Certified correlations of the spin-(½, 1) Heisenberg ladder with unequal legs

Each cell n ∈ ℤ has spins aₙ and bₙ of lengths ½ and 1 (ħ = 1), and

H = Σₙ [aₙ·aₙ₊₁ + 0.25 bₙ·bₙ₊₁ + 1.5 aₙ·bₙ].

Bound the mean of O = aₙ·aₙ₊₁, averaged over n, in every ground state, and then other correlations.

Bounds are rounded outwards (lower ones down, upper ones up). Widths come from the printed bounds.

The spectrum of O runs from −0.75 to 0.25. A matrix-product state of bond dimension χ = 48 has energy at most U = −1.8583 per cell. A ground state of H is a trial state for H + tΣₙO, so if that operator's energy is at least L(t), then t⟨O⟩ ≥ L(t) − U.

For t = 1, that operator is the sum of the translates of

K = a₁·a₂ + a₂·a₃ + 0.125 b₁·b₂ + 0.125 b₂·b₃ + 0.1 a₁·b₁ + 1.3 a₂·b₂ + 0.1 a₃·b₃.

The lowest sectors of K begin at −2.214 for total spin ½, −2.064 for 3/2 and −1.811 for 5/2. So ⟨O⟩ ≥ (−2.214 + 1.8583)/1 ≥ −0.356.

For t = −1, take

K = 0.12 b₁·b₂ + 0.13 b₂·b₃ + 1.12 a₂·b₂ + 0.38 a₃·b₃.

The lowest sectors of K begin at −1.615 for total spin 0, −1.744 for 1 and −1.402 for 2. So ⟨O⟩ ≤ (−1.744 + 1.8583)/(−1) ≤ −0.114.

Averaged over translations, any state's density matrix on the consecutive sites a₁, b₁, a₂, b₂, a₃, b₃, a₄, b₄, a₅ (written a₁…a₅) has equal marginals on its first and last seven spins. Minimizing the energy over all such matrices, at round values of t picked with hindsight from the optimization below, gives:

t | L(t) | ⟨O⟩
−1 | −1.727 | ≤ −0.131
−0.5 | −1.789 | ≤ −0.138
−0.2 | −1.8406 | ≤ −0.088
0.2 | −1.9259 | ≥ −0.338
0.5 | −2.001 | ≥ −0.286
1 | −2.144 | ≥ −0.286

With t optimized for each side, and shown rounded, the interval closes as follows. Each row rests on separate certificates, which are not printed. Widths are fractions of the operator's spectral range.

best cluster tried of each length, by L(0) | L(0) | best t (lower, upper) | ⟨O⟩ | width | time
a₁…b₂ | −2.090 | 2.15, −1.48 | −0.641 to −0.040 | 60% | 0.05 s
b₁…b₃ | −1.919 | 0.669, −0.88 | −0.440 to −0.115 | 33% | 0.09 s
a₁…b₃ | −1.903 | 0.97, −0.81 | −0.331 to −0.124 | 21% | 0.1 s
a₁…a₄ | −1.895 | 0.89, −0.766 | −0.305 to −0.127 | 18% | 0.1 s
a₁…b₄ | −1.895 | 0.89, −0.766 | −0.305 to −0.127 | 18% | 0.3 s
a₁…a₅ | −1.881 | 0.70, −0.617 | −0.282 to −0.141 | 14% | 5 s

Without any U, a₁…a₅ allows −0.468 to 0.25; with U = −1.24999 (χ = 1), −0.455 to 0.148; with U = −1.743 (χ = 2), −0.367 to −0.033; with U = −1.838 (χ = 4), −0.305 to −0.113; with U = −1.8554 (χ = 8), −0.286 to −0.136.

The same method bounds other means. The last two columns, from the density matrix that gives L(0) and from the trial state, are uncertified.

operator | spectral range | proved on a₁…a₅ | width | at L(0) | trial state
aₙ·aₙ₊₁ | 1 | −0.282 to −0.141 | 14% | −0.213 | −0.204
bₙ·bₙ₊₁ | 3 | −1.224 to −0.995 | 7.6% | −1.121 | −1.049
aₙ·bₙ | 1.5 | −0.977 to −0.848 | 8.6% | −0.925 | −0.928
bₙ·aₙ₊₁ | 1.5 | 0.317 to 0.448 | 8.7% | 0.392 | 0.371
bₙ·aₙ₊₂ | 1.5 | −0.427 to −0.138 | 19% | −0.290 | −0.229
aₙ·aₙ₊₂ | 1 | 0.041 to 0.183 | 14% | 0.119 | 0.093
bₙ·bₙ₊₂ | 3 | 0.429 to 0.840 | 14% | 0.679 | 0.557
bₙ·aₙ₊₃ | 1.5 | 0.077 to 0.403 | 22% | 0.301 | 0.163
aₙ·aₙ₊₃ | 1 | −0.211 to −0.009 | 20% | −0.126 | −0.063

These averages over n have consequences. The spins aₙ and bₙ are entangled for at least some n, as −0.848 < −0.5, the limit for separable states.